Ca¹⁸⁺, lowest ¹Pᵉ state: from a local energy fitted at a few configurations to a proof

Electrons 1 and 2 move around a fixed nucleus of charge 20. Their distances from it are a and b, and from each other u, and ∇ acts on the coordinates of both. E is the lowest level with orbital angular momentum 1 and even parity whose spatial wave function is symmetric in 1 and 2. In units of 1/20 bohr and 400 hartree
  H = −∇²/2 + V, with V = −1/a − 1/b + 1/(20u).
A large variational calculation gives E ≈ −0.176548 (computed), and the continuum for this symmetry starts at −0.125 (the symmetry rules out s orbitals). The task is to prove a lower bound without a basis set.

Use Hylleraas's coordinates s = a + b, t = a − b and u. Let p = ab, and let c = (a² + b² − u²)/(2ab) be the cosine of the angle at the nucleus. So V = 1/(20u) − s/p, and the configurations are |t| ≤ u ≤ s. The Cartesian coordinates x₁, y₁, x₂, y₂ are measured from the nucleus. The lowest state with angular momentum 0 about the z axis is unique and has no nodes beyond those that its symmetry forces, so it is χ times a function of s, t and u that is even in t, where χ = (x₁y₂ − y₁x₂)st. As ∇²χ = 0, ∇²(χf) = χΔf, where Δf = ∇²f + 2∇χ·∇f/χ. Then
  |∇s|² = 2, |∇t|² = 2, |∇u|² = 2, ∇s·∇t = 0, ∇s·∇u = s(1 − c)/u, ∇t·∇u = t(1 + c)/u, Δs = 4/s + 4s/p, Δt = 4/t − 4t/p, Δu = 12/u.

The local energy of φ = χ exp(−S) is
  W = Hφ/φ = V + ΔS/2 − |∇S|²/2.
For any state ψ of this form, integration by parts gives ⟨ψ|H − W|ψ⟩ = ∫|∇ψ − ψ∇φ/φ|²/2 ≥ 0, so E ≥ inf W (Barta's inequality). Here S must be finite inside the region. It may have cusps, but no kink across a surface, which would add a delta function to W. It is easy to choose the coefficients that maximize the lowest W on a sample of configurations, but that proves nothing, since the optimum tends to push W down wherever it is not sampled. So minimize W numerically to find a counterexample, a simple configuration where W is lower, add it to the sample, and optimize again. The coefficients are rounded one at a time, optimizing the rest again. Rounding can lower W a little. The final bound is a round number just below inf W, and its gap to E comes from the printed numbers. Where W can diverge, the constraint is that its leading coefficient is not negative. Limits are for ε → 0⁺.

Take S = αs + βu + γt²/u + δu²/(50 + u) + η ln(3 + s − u), for which
  ∂S/∂s = α + η/(3 + s − u),
  ∂S/∂t = 2γt/u,
  ∂S/∂u = β − γt²/u² − η/(3 + s − u) + 2δu/(50 + u) − δu²/(50 + u)²,
  ΔS = 4α/s − 4γt²(1 + c)/u³ − 8γt²/u³ + 12(β + γ)/u + 4αs/p − 8γt²/(up) + 4η/(s(3 + s − u)) − 12η/(u(3 + s − u)) + 4ηs/(p(3 + s − u)) − 4η/(3 + s − u)² + 2ηs(1 − c)/(u(3 + s − u)²) + 28δ/(50 + u) − 20δu/(50 + u)² + 4δu²/(50 + u)³.
The last three terms of S were picked by scanning about 60 simple ones, with constants sized from the variational wave function. That scan already optimized S over all configurations, and proved E ≥ −0.1861 with
  S = 0.412s + 0.052u − 0.042t²/u − 0.11u²/(50 + u) + 0.05 ln(3 + s − u).
Here the coefficients are found again from a sample, and the known optimum's gap to E sets how finely to round, and when to stop.

Begin with a sample of typical configurations, drawn at random from the variational wave function and moved to the nearest points of a coarse grid:
  s = 22.5, t = 10, u = 20 (118° apart as seen from the nucleus): W ≈ −0.219 + 0.532α + 0.3β + 0.04γ + 0.1615δ + 0.03099η − (α + 0.8308β − 0.2077γ + 0.4069δ + 0.03077η)² − (0.5566β + 0.09578γ + 0.2726δ − 0.1012η)² − (0.972γ)²
  s = 13.5, t = 10, u = 12.5 (112° apart as seen from the nucleus): W ≈ −0.6525 + 1.461α + 0.48β − 1.346γ + 0.1933δ + 0.2126η − (α + 0.7386β − 0.4727γ + 0.2659δ + 0.06535η)² − (0.6741β + 0.1687γ + 0.2427δ − 0.1685η)² − (1.483γ)²
  s = 21, t = 10, u = 20 (139° apart as seen from the nucleus): W ≈ −0.244 + 0.588α + 0.3β + 0.00938γ + 0.162δ + 0.0624η − (α + 0.924β − 0.231γ + 0.452δ + 0.0191η)² − (0.383β + 0.0612γ + 0.188δ − 0.0957η)² − (0.988γ)²
  s = 10, t = 5, u = 7.5 (80° apart as seen from the nucleus): W ≈ −0.52667 + 1.2667α + 0.8β − 0.28642γ + 0.22139δ + 0.055464η − (α + 0.55556β − 0.24691γ + 0.13548δ + 0.080808η)² − (0.83148β + 0.25406γ + 0.20276δ − 0.15118η)² − (1.1785γ)²
  s = 15, t = 5, u = 10 (76° apart as seen from the nucleus): W ≈ −0.295 + 0.7333α + 0.6β + 0.2375γ + 0.2065δ + 0.002995η − (α + 0.5625β − 0.1406γ + 0.1719δ + 0.05469η)² − (0.8268β + 0.1713γ + 0.2526δ − 0.1033η)² − (0.9258γ)²
  s = 16, t = 5, u = 15 (137° apart as seen from the nucleus): W ≈ −0.2737 + 0.6791α + 0.4β + 0.251γ + 0.1815δ + 0.06022η − (α + 0.9235β − 0.1026γ + 0.3771δ + 0.01912η)² − (0.3835β + 0.03514γ + 0.1566δ − 0.09589η)² − (0.6621γ)²

Round 1. The best coefficients for the sample are about η = 0.21, δ = 0.11, γ = 0.015, β = −0.062 and α = 0.452, and the lowest W in it is then −0.1744. That is above the computed E, so W must be lower somewhere else.
A counterexample is s = 0.3 + ε, t = ε, u = ε (electrons 1 and 2 together), where
  εW → 6β − 2γ − 20η/11 + 1/20.
With these coefficients that is −0.73, so W → −∞. Add it to the sample.

Round 2. The best coefficients for the sample are about η = 0.23, δ = −0.13, γ = −0.0012, β = 0.061 and α = 0.433, and the lowest W in it is then −0.1769.
A counterexample is s = ε + ε², t = 0, u = ε² (both at the nucleus, in the same direction from the nucleus), where
  ε²W → 6β + 6γ − 2η + 1/20.
With these coefficients that is −0.051, so W → −∞. Add it to the sample.

Round 3. The best coefficients for the sample are about η = 0.16, δ = −0.12, γ = 0.0037, β = 0.042 and α = 0.454, and the lowest W in it is then −0.1772.
A counterexample is s = ε + ε², t = ε², u = ε² (both at the nucleus, in line on the same side of the nucleus), where
  ε²W → 6β − 2γ − 2η + 1/20.
With these coefficients that is −0.025, so W → −∞. Add it to the sample.

Round 4. The best coefficients for the sample are about η = 0.11, δ = −0.11, γ = 0.0029, β = 0.0293 and α = 0.463, and the lowest W in it is then −0.1771.
A counterexample is s = 5 + ε, t = 5, u = 5 (electron 2 at the nucleus, in line on the same side of the nucleus), where
  εW → 4α − 8γ + 4η/3 − 2.
With these coefficients that is −0.025, so W → −∞. Add it to the sample.

Round 5. The best coefficients for the sample are about η = 0.14, δ = −0.12, γ = −0.0009, β = 0.041 and α = 0.452, and the lowest W in it is then −0.1773.
A counterexample is s = 1/ε + 0.2, t = 1/ε, u = 1/ε (electron 1 far away, in line on the same side of the nucleus), where
  W tends to about −10 + 20α − 40γ + 6.055η − (α + 0.3125η)² − (β + γ + δ − 0.3125η)².
With these coefficients that is −0.337. Add it to the sample.

Round 6. The best coefficients for the sample are about η = 0.23, δ = −0.15, γ = −0.0002, β = 0.069 and α = 0.436, and the lowest W in it is then −0.1773.
A counterexample is s = 1/ε + 1, t = 1/ε, u = 1/ε (electron 1 far away, in line on the same side of the nucleus), where
  W tends to about −2 + 4α − 8γ + 0.875η − (α + 0.25η)² − (β + γ + δ − 0.25η)².
With these coefficients that is −0.316. Add it to the sample.

Round 7. The best coefficients for the sample are about η = −0.019, δ = −0.076, γ = −0.038, β = 0.0234 and α = 0.4304, and the lowest W in it is then −0.1806.
A counterexample is s = 1/ε + ε, t = 0, u = ε (electrons 1 and 2 together, both far away), where
  εW → 6β + 6γ + 1/20.
With these coefficients that is −0.038, so W → −∞. Add it to the sample.

Round 8. The best coefficients for the sample are about η = 0, δ = −0.083, γ = −0.038, β = 0.03 and α = 0.4266, and the lowest W in it is then −0.1807.
A counterexample is s = 1/ε + 10, t = 0, u = 10 (both far away, in the same direction from the nucleus), where
  W tends to about 0.005 + 0.6β + 0.6γ + 0.2065δ − (α)² − (β + 0.3056δ)².
With these coefficients that is −0.1989. Add it to the sample.

Round 9. The best coefficients for the sample are about η = 0.066, δ = −0.11, γ = −0.038, β = 0.053 and α = 0.414, and the lowest W in it is then −0.1807.
A counterexample is s = 1/ε + 3, t = 1/ε, u = 1/ε (electron 1 far away, in line on the same side of the nucleus), where
  W tends to about −0.66667 + 1.3333α − 2.6667γ + 0.16667η − (α + 0.16667η)² − (β + γ + δ − 0.16667η)².
With these coefficients that is −0.1942. Add it to the sample.

Round 10. The best coefficients for the sample are about η = 0.044, δ = −0.104, γ = −0.0435, β = 0.05 and α = 0.41, and the lowest W in it is then −0.1818.
A counterexample is s = 13, t = 10, u = 13 (in line on opposite sides of the nucleus), where
  W ≈ −0.74978 + 1.6611α + 0.46154β − 1.5043γ + 0.19082δ + 0.39985η − (α + β − 0.59172γ + 0.37012δ)² − (1.5385γ)².
With these coefficients that is −0.1870. Add it to the sample.

Round 11. The best coefficients for the sample are about η = 0.057, δ = −0.11, γ = −0.0434, β = 0.0544 and α = 0.411, and the lowest W in it is then −0.1822.
A counterexample is s = 20, t = 0, u = 10 (60° apart as seen from the nucleus), where
  W ≈ −0.195 + 0.5α + 0.6β + 0.6γ + 0.2065δ − 0.01361η − (α + 0.5β + 0.1528δ + 0.03846η)² − (0.866β + 0.2646δ − 0.06662η)².
With these coefficients that is −0.1860. Add it to the sample.

Round 12. The best coefficients for the sample are about η = 0.11, δ = −0.136, γ = −0.048, β = 0.0764 and α = 0.391, and the lowest W in it is then −0.1829.
A counterexample is s = 9, t = 0, u = 7 (102° apart as seen from the nucleus), where
  W ≈ −0.4373 + 1.1111α + 0.85714β + 0.85714γ + 0.2246δ + 0.033016η − (α + 0.77778β + 0.1793δ + 0.044444η)² − (0.62854β + 0.1449δ − 0.12571η)².
With these coefficients that is −0.1913. Add it to the sample.

Round 13. The best coefficients for the sample are about η = 0.071, δ = −0.1, γ = −0.0426, β = 0.058 and α = 0.407, and the lowest W in it is then −0.1836.
A counterexample is s = 26, t = 20, u = 25 (129° apart as seen from the nucleus), where
  W ≈ −0.375 + 0.831α + 0.24β − 0.809γ + 0.145δ + 0.129η − (α + 0.848β − 0.543γ + 0.471δ + 0.038η)² − (0.53β + 0.107γ + 0.295δ − 0.133η)² − (1.54γ)².
With these coefficients that is −0.1874. Add it to the sample.

Round 14. The best coefficients for the sample are about η = 0.11, δ = −0.123, γ = −0.0437, β = 0.0721 and α = 0.404, and the lowest W in it is then −0.1844.
A counterexample is s = 13, t = 0, u = 10 (101° apart as seen from the nucleus), where
  W ≈ −0.3027 + 0.7692α + 0.6β + 0.6γ + 0.2065δ + 0.01538η − (α + 0.7692β + 0.235δ + 0.03846η)² − (0.639β + 0.1952δ − 0.1065η)².
With these coefficients that is −0.1877. Add it to the sample.

Round 15. The best coefficients for the sample are about η = 0.052, δ = −0.104, γ = −0.042, β = 0.051 and α = 0.411, and the lowest W in it is then −0.1851.
No configuration is much lower now. With S = 0.411s + 0.051u − 0.042t²/u − 0.104u²/(50 + u) + 0.052 ln(3 + s − u), the inequality W ≥ −0.1867, with its denominators cleared, was verified rigorously for all configurations by Bernstein subdivision. That proves E ≥ −0.1867, which leaves a gap of 0.010 to the computed E. This bound is worse than the −0.1861 that the scan had already proved. Without rounding, the lowest W in the sample could reach −0.1849 (computed). So no coefficients can give more than about that, and the rest of the gap needs more terms.